Ranking eight arrangements of BeH₂⁴⁺ at R = 1.25 bohr

Two electrons (three for doublets and quartets) move in the continuum around fixed charges Z = 4, 1 and 1. In atomic units Ĥ is the sum of h = −∇²/2 − ΣZ/r for each electron and the Coulomb energies among the electrons and among the centres. With R = 1.25, the shapes are:
(a) H(1), Be and H(2) lie on a line in that order, with spacing R (D∞h)
(b) Be, H(1) and H(2) lie on a line in that order, with spacing R (C∞v)
(c) H(1), H(2) and Be lie on a line in that order, with spacings R and 5R/4 (C∞v)
(d) H(1), Be and H(2) lie on a line in that order, with spacings R and 5R/4 (C∞v)
(e) Be, H(1) and H(2) lie on a line in that order, with spacings R and 5R/4 (C∞v)
(f) H(1), H(2) and Be lie on a line in that order, with spacings R and 3R/2 (C∞v)
(g) H(1), Be and H(2) lie on a line in that order, with spacings R and 3R/2 (C∞v)
(h) Be, H(1) and H(2) lie on a line in that order, with spacings R and 3R/2 (C∞v)
How are their lowest singlets, triplets, doublets and quartets ordered?

Bounds are rounded outwards (lower ones down, upper ones up). Widths come from the printed bounds.

Each shape's own Coulomb energy, and certified bounds on its lowest one-electron levels, are:

shape | centres' energy | lower bounds on the levels of h
(a) | 2·4/1.25 + 1/2.5 = 6.8 | 1σg −9.603, 1σu −3.899, 2σg −3.519
(b) | 1/1.25 + 4/1.25 + 4/2.5 = 5.6 | 1σ −9.215, 2σ −3.919, 1π −3.069
(c) | 1/1.25 + 4/1.5625 + 4/2.8125 ≈ 4.782 | 1σ −9.002, 2σ −3.651, 1π −2.928
(d) | 4/1.25 + 4/1.5625 + 1/2.8125 ≈ 6.116 | 1σ −9.444, 2σ −3.745, 3σ −3.402
(e) | 4/1.25 + 1/1.563 + 4/2.813 ≈ 5.262 | 1σ −9.164, 2σ −3.800, 1π −3.025
(f) | 1/1.25 + 4/1.875 + 4/3.125 ≈ 4.213 | 1σ −8.865, 2σ −3.401, 1π −2.814
(g) | 4/1.25 + 4/1.875 + 1/3.125 ≈ 5.653 | 1σ −9.338, 2σ −3.654, 3σ −3.258
(h) | 4/1.25 + 1/1.875 + 4/3.125 ≈ 5.013 | 1σ −9.128, 2σ −3.717, 1π −2.989

The electrons' repulsion is positive, so filling those levels gives a lower bound, called bare. Bazley's bound restores part of the repulsion, by the Cauchy–Schwarz inequality 1/r₁₂ ≥ (Q r₁₂ Q)⁻¹ on a set Q of orbital pairs. Correlated Gaussians give the upper bound. If that lies below Bazley's bound ρ on the next level of the same symmetry (or a later one, if several are treated together), their residual, weighted by the inverse kinetic energy, gives a third lower bound (Temple and Lehmann). The lowest singlet has no node and so is totally symmetric, while for other spins the lower bounds are taken over every symmetry and Gaussians are tried in the likeliest. The leading configurations' weights are uncertified. Energies below include the centres' own, unrounded. Each enclosure's width is divided by the difference between the table's highest and lowest upper bounds, and braces group overlapping enclosures.

singlet | lowest found | bare | Bazley | best enclosure | width
(a) | ¹Σg⁺ (1σg)² 98% | −12.406 | −10.246 | [−10.06062106, −10.06061510] | 0.00055%
(b) | ¹Σ⁺ (1σ)² 98% | −12.830 | −10.643 | [−10.4754140, −10.4753957] | 0.0017%
(c) | ¹Σ⁺ (1σ)² 98% | −13.222 | −11.034 | [−10.8733551, −10.8733441] | 0.0010%
(d) | ¹Σ⁺ (1σ)² 98% | −12.773 | −10.582 | [−10.4247397, −10.4247158] | 0.0022%
(e) | ¹Σ⁺ (1σ)² 98% | −13.066 | −10.875 | [−10.7224643, −10.7224484] | 0.0015%
(f) | ¹Σ⁺ (1σ)² 98% | −13.517 | −11.323 | [−11.15332632, −11.15331852] | 0.00071%
(g) | ¹Σ⁺ (1σ)² 98% | −13.023 | −10.831 | [−10.6746734, −10.6746529] | 0.0019%
(h) | ¹Σ⁺ (1σ)² 98% | −13.243 | −11.052 | [−10.8990229, −10.8990080] | 0.0014%

So (f) < (h) < (c) < (e) < (g) < (b) < (d) < (a), with (f) the lowest of these by at least 0.25429562. Of 28 comparisons with the upper bounds, the bare bounds settle 0, Bazley's 24 and the best 28. Without the centres' energy the order is (a) < (d) < (g) < (b) < (e) < (h) < (c) < (f).

triplet | lowest found | bare | Bazley | best enclosure | width
(a) | ³Σu⁺ 1σg 1σu 98% | −6.702 | −5.803 | [−5.790117, −5.789997] | 0.0075%
(b) | ³Σ⁺ 1σ 2σ 97% | −7.534 | −6.754 | [−6.739598, −6.739397] | 0.012%
(c) | ³Σ⁺ 1σ 2σ 96% | −7.871 | −7.169 | [−7.158702, −7.158540] | 0.010%
(d) | ³Σ⁺ 1σ 2σ 98% | −7.074 | −6.198 | [−6.18828, −6.18698] | 0.081%
(e) | ³Σ⁺ 1σ 2σ 97% | −7.702 | −6.906 | [−6.897867, −6.897743] | 0.0077%
(f) | ³Σ⁺ 1σ 2σ 94% | −8.053 | −7.413 | [−7.399772, −7.399588] | 0.011%
(g) | ³Σ⁺ 1σ 2σ 97% | −7.339 | −6.474 | [−6.465285, −6.464343] | 0.059%
(h) | ³Σ⁺ 1σ 2σ 97% | −7.832 | −7.024 | [−7.015878, −7.015722] | 0.0097%

So (f) < (c) < (h) < (e) < (b) < (g) < (d) < (a), with (f) the lowest of these by at least 0.240886. Of 28 comparisons with the upper bounds, the bare bounds settle 8, Bazley's 28 and the best 28. Without the centres' energy the order is (a) < (b) < (d) < (e) < (g) < (h) < (c) < (f).

doublet | lowest found | bare | Bazley | best enclosure | width
(a) | ²Σu⁺ | −16.305 | −12.400 | [−12.204, −12.19680] | 0.62%
(d) | ²Σ⁺ | −16.518 | −12.639 | [−12.504, −12.467] | 3.2%
(f) | ²Σ⁺ | −16.918 | −13.539 | [−13.36997, −13.36327] | 0.57%
(g) | ²Σ⁺ | −16.677 | −12.811 | [−12.677, −12.640] | 3.2%
(h) | ²Σ⁺ | −16.960 | −13.218 | [−13.0664, −13.0507] | 1.3%

No doublet was sought for (b), (c) or (e). For the others (f) < (h) < (g) < (d) < (a), with (f) the lowest of these by at least 0.29687. Of 10 comparisons with the upper bounds, the bare bounds settle 0, Bazley's 10 and the best 10. Without the centres' energy the order is (a) < (d) < (g) < (h) < (f).

quartet | lowest found | bare | Bazley | best enclosure | width
(a) | ⁴Σu⁺ | −10.221 | −8.058 | [−8.03756, −8.03529] | 0.26%
(d) | ⁴Σ⁺ | −10.476 | −8.392 | [−8.3875, −8.3749] | 1.4%
(f) | ⁴Π | −10.867 | −8.936 | [−8.936, −8.9114] | 2.8%
(g) | ⁴Σ⁺ | −10.597 | −8.568 | [−8.568, −8.5530] | 1.7%
(h) | ⁴Π | −10.821 | −8.597 | [−8.597, −8.5761] | 2.4%

No quartet was sought for (b), (c) or (e). For the others (f) < (h) < (g) < (d) < (a), with (f) the lowest of these by at least 0.3144. Of 10 comparisons with the upper bounds, the bare bounds settle 0, Bazley's 10 and the best 10. Without the centres' energy the order is (a) < (d) < (g) < (h) < (f).